A lower bound worked in full for trans-diazene (HNNH), (4e, 3o)

The model geometry is planar C2h, with these bond lengths in Å: N1–N2 1.23; N1–H1, N2–H2 1.04. Angle: H1–N1–N2 107°. Dihedral: H1–N1–N2–H2 180°. H is the Coulomb Hamiltonian of 4 electrons in the 3 natural orbitals of a ¹Ag CASSCF/cc-pVDZ solution, with 6 inner orbitals (4 ag, 2 bu) kept full.

Orbitals (C2h labels; main atomic weights):
1 (bu): mixed; N 2s 59%, N 2p 34%
2 (au): π(N1–N2); N 2p 99%
3 (bg): π*(N1–N2); N 2p 100%

With E_pq = Σ_σ a†_pσ a_qσ, and leaving out the constant energy of the nuclei and inner orbitals, H = Σ h_pq E_pq + ½ Σ (pq|rs)(E_pq E_rs − δ_qr E_ps). The integrals below, rounded to whole millihartrees (mEh), define this finite model, whose lower bounds say nothing about the continuum. Those not related to them by permutation symmetry are zero.
h₁₁ = −2224, h₂₂ = −1956, h₃₃ = −1668
(11|11) = 513, (22|22) = 537, (33|33) = 586, (11|22) = 473, (11|33) = 511, (22|33) = 548
(12|12) = 42, (13|13) = 70, (23|23) = 176

Enclose its lowest singlet energy E by a trial state and a certificate short enough to check.

Energy bounds are rounded outwards (lower ones down, upper ones up), and floors on eigenvalues are rounded down. Gaps come from the printed energies.

The determinant Φ with occupations |220⟩ has E₀ = 2h₁₁ + 2h₂₂ + (11|11) + (22|22) + 4(11|22) − 2(12|12) = −5502. These orthogonal functions have its spin:
E₃₂²Φ/2, with coupling to Φ (23|23) = 176, lies −2h₂₂ + 2h₃₃ − (22|22) + (33|33) − 4(11|22) + 4(11|33) + 2(12|12) − 2(13|13) = 721 above it
E₃₁²Φ/2, with coupling to Φ (13|13) = 70, lies −2h₁₁ + 2h₃₃ − (11|11) + (33|33) − 4(11|22) + 4(22|33) + 2(12|12) − 2(23|23) = 1217 above it
On Φ and these, H − E₀ has the lower triangle [0; 176, 721; 70, 42, 1217]. The coefficients 1, −0.23, −0.05 give E ≤ −5502 − 45.8106/1.0554 ≤ −5545.40. Full CI, which is numerically exact, gives E ≤ −5545.415, so the correlation energy E₀ − E is 43.415 mEh.

On 4 electrons, H is a sum over pairs of K = (h + h′)/3 + v, where h and h′ act on the pair's two electrons and v is their repulsion. A singlet has on average 3 singlet and 3 triplet pairs. Each costs at least K's lowest eigenvalue for its spin (the D condition). The normalized pair 11 has 2×(−2224)/3 + 513 = −969.7, and 12 has (−2224 − 1956)/3 + 473 ± 42. Here are K's blocks, as rounded lower triangles, each with a floor on its eigenvalues that was proved by exact elimination.
Singlet 11, 22, 33: [−969.7; 42.0, −767.0; 70.0, 176.0, −526.0] ≥ −982.0
Singlet 12: at least −878.4
Singlet 13: at least −716.4
Singlet 23: −484.0
Triplet 12: at least −962.4
Triplet 13: at least −856.4
Triplet 23: −836.0
So E ≥ −3×982.0 − 3×962.4 = −5833.2, a gap of 663% of the correlation energy.

Holes give the Q condition. The full shell has the Fock elements F₁₁ = −2224 + 513 + 2×473 − 42 + 2×511 − 70 = 145, F₂₂ = −1956 + 537 + 2×473 − 42 + 2×548 − 176 = 405 and F₃₃ = −1668 + 586 + 2×511 − 70 + 2×548 − 176 = 790, and the energy tr(h + F) = −4508. Its 2 holes have −F for h and the same repulsion, and form one singlet pair.
Singlet 11, 22, 33: [223.00; 42.00, −273.00; 70.00, 176.00, −994.00] ≥ −1037.42
Singlet 12: −35.00
Singlet 13: −354.00
Singlet 23: −471.00
So E ≥ −4508 − 1037.42 = −5545.42, which is exact but for rounding, since any state of one pair is allowed.